The order of the levels of a Woods–Saxon model of the neutrons in ⁷⁸Ni

In the continuum in three dimensions, H = −21∇² + V(r), in MeV and fm, with V(r) = −42/(1 + e^(1.5(r − 5.4))). The spin–orbit term −0.7(ℓ·s)V′/r is added. The parameters are round model values. A level's label starts with its number of radial nodes plus one. In what order do the bound levels come, as 50 spin-½ particles fill them, and how short a proof does each step have?

Bounds are rounded outwards (lower ones down, upper ones up), and each staircase's heights away from the curve that it bounds, sometimes with an extra margin. Gaps between levels come from the printed numbers.

At a fixed energy ε, the reduced radial function obeys w″ = Qw, with Q = ℓ(ℓ + 1)/r² + (U − ε)/21 and U the whole potential. By Sturm's theorem its zeros count the sector's levels below ε, and raising Q can only remove zeros. So a staircase above Q can prove that one level is below ε, and a staircase below Q that the next is above. The table lists consecutive levels from a validated integration, leaving out the deepest, with the running number of states. It then gives the gap to the next level, between the middles of their intervals and relative to the lower one's binding energy, a separating ε, and the fewest steps found for the two staircases, with at most 60 each and round radii.

level | E between | states | gap | ε | steps
1d5/2 | −20.34 and −20.33 | 14 | 13% | −19 | 21 + 17
1d3/2 | −17.722 and −17.721 | 18 | 2.6% | – | none found
2s1/2 | −17.253 and −17.252 | 20 | 28% | −15 | 7 + 8
1f7/2 | −12.43 and −12.42 | 28 | 29% | −11 | 20 + 18
2p3/2 | −8.770 and −8.769 | 32 | 8.5% | – | none found
1f5/2 | −8.024 and −8.023 | 38 | 9.8% | – | none found
2p1/2 | −7.240 and −7.239 | 40 | 42% | −5.1 | 21 + 26
1g9/2 | −4.174 and −4.173 | 50 | 72% | −3 | 23 + 21
2d5/2 | −1.186 and −1.185 | 56 | 41% | – | none found
3s1/2 | −0.6993 and −0.6992 | 58 | – | – | –
In this model the 50 particles close the 1g9/2 shell, at least 2.98 below 2d5/2.

Two of these pairs of staircases are written out below. On a step of height ±k², let a be k times its length. Then y = w′/w becomes k(y + k tanh a)/(k + y tanh a) for +k², and k(y − k tan a)/(k + y tan a) for −k². w starts at zero, and the last step adds a zero if it's entered with y < −k. A wall is an infinitely high step, which starts w at zero or ends the count. Each row gives the radius where a step ends, its height (proved in interval arithmetic), a, the new y and the zeros so far. The proof itself uses unrounded a and y.

For 2s1/2 < −15, ℓ = 0 and ℓ·s = 0, and a staircase above Q must give at least two zeros:
r | height | a | y | zeros
2.5 | −1.26 | 2.806 | −3.221 | 0
4.1 | −1.03 | 1.624 | 0.2616 | 1
4.5 | −0.87 | 0.3731 | −0.09330 | 1
4.9 | −0.64 | 0.3200 | −0.3728 | 1
5.4 | −0.28 | 0.2646 | −0.6380 | 1
6 | 0.14 | 0.2245 | −0.8907 | 1
∞ | 0.72 | – | k ≈ 0.8485 | 2

For 1f7/2 > −15, ℓ = 3 and ℓ·s = 3/2, and a staircase below Q must give no zeros:
r | height | a | y | zeros
2.2 | 1.198 | 2.408 | 1.112 | 0
2.85 | 0.211 | 0.2986 | 0.7317 | 0
3.4 | −0.195 | 0.2429 | 0.4412 | 0
5 | −0.415 | 1.031 | −0.2956 | 0
5.4 | −0.242 | 0.1968 | −0.4473 | 0
5.9 | −0.021 | 0.07246 | −0.5900 | 0
6.8 | 0.301 | 0.4938 | −0.6672 | 0
∞ | 0.71 | – | k ≈ 0.8426 | 0

For 1g9/2 < −3, ℓ = 4 and ℓ·s = 2, and a staircase above Q must give at least one zero:
r | height | a | y | zeros
1.55 | wall | – | ∞ | 0
2.1 | 6.466 | 1.399 | 2.873 | 0
2.45 | 2.679 | 0.5729 | 1.949 | 0
2.7 | 1.479 | 0.3040 | 1.567 | 0
2.9 | 0.895 | 0.1892 | 1.332 | 0
3.1 | 0.535 | 0.1463 | 1.137 | 0
3.3 | 0.246 | 0.09920 | 0.9670 | 0
3.5 | 0.012 | 0.02191 | 0.8123 | 0
3.7 | −0.177 | 0.08414 | 0.6680 | 0
3.9 | −0.327 | 0.1144 | 0.5311 | 0
4.1 | −0.444 | 0.1333 | 0.3991 | 0
4.3 | −0.529 | 0.1455 | 0.2708 | 0
4.8 | −0.585 | 0.3824 | −0.03227 | 0
5 | −0.54 | 0.1470 | −0.1420 | 0
5.2 | −0.463 | 0.1361 | −0.2421 | 0
5.4 | −0.365 | 0.1208 | −0.3316 | 0
5.6 | −0.253 | 0.1006 | −0.4096 | 0
5.8 | −0.136 | 0.07376 | −0.4759 | 0
6 | −0.023 | 0.03033 | −0.5310 | 0
6.2 | 0.08 | 0.05657 | −0.5762 | 0
6.5 | 0.207 | 0.1365 | −0.6212 | 0
6.9 | 0.32 | 0.2263 | −0.6555 | 0
∞ | 0.406 | – | k ≈ 0.6372 | 1

For 2d5/2 > −3, ℓ = 2 and ℓ·s = 1, and a staircase below Q must give at most one zero:
r | height | a | y | zeros
1 | 4.14 | 2.035 | 2.105 | 0
1.35 | 1.43 | 0.4185 | 1.520 | 0
1.6 | 0.48 | 0.1732 | 1.191 | 0
1.85 | −0.11 | 0.08292 | 0.8958 | 0
2.1 | −0.49 | 0.1750 | 0.6296 | 0
2.35 | −0.76 | 0.2179 | 0.3763 | 0
2.55 | −0.92 | 0.1918 | 0.1766 | 0
2.8 | −1.07 | 0.2586 | −0.09283 | 0
3.1 | −1.2 | 0.3286 | −0.4803 | 0
4.8 | −1.32 | 1.953 | 1.165 | 1
5.1 | −1.11 | 0.3161 | 0.6028 | 1
5.3 | −0.95 | 0.1949 | 0.3657 | 1
5.5 | −0.82 | 0.1811 | 0.1861 | 1
5.7 | −0.68 | 0.1649 | 0.04708 | 1
5.9 | −0.54 | 0.1470 | −0.06112 | 1
6.1 | −0.41 | 0.1281 | −0.1454 | 1
6.3 | −0.29 | 0.1077 | −0.2097 | 1
6.6 | −0.18 | 0.1273 | −0.2818 | 1
6.9 | −0.05 | 0.06708 | −0.3243 | 1
7.4 | 0.05 | 0.1118 | −0.3571 | 1
∞ | 0.14 | – | k ≈ 0.3742 | 1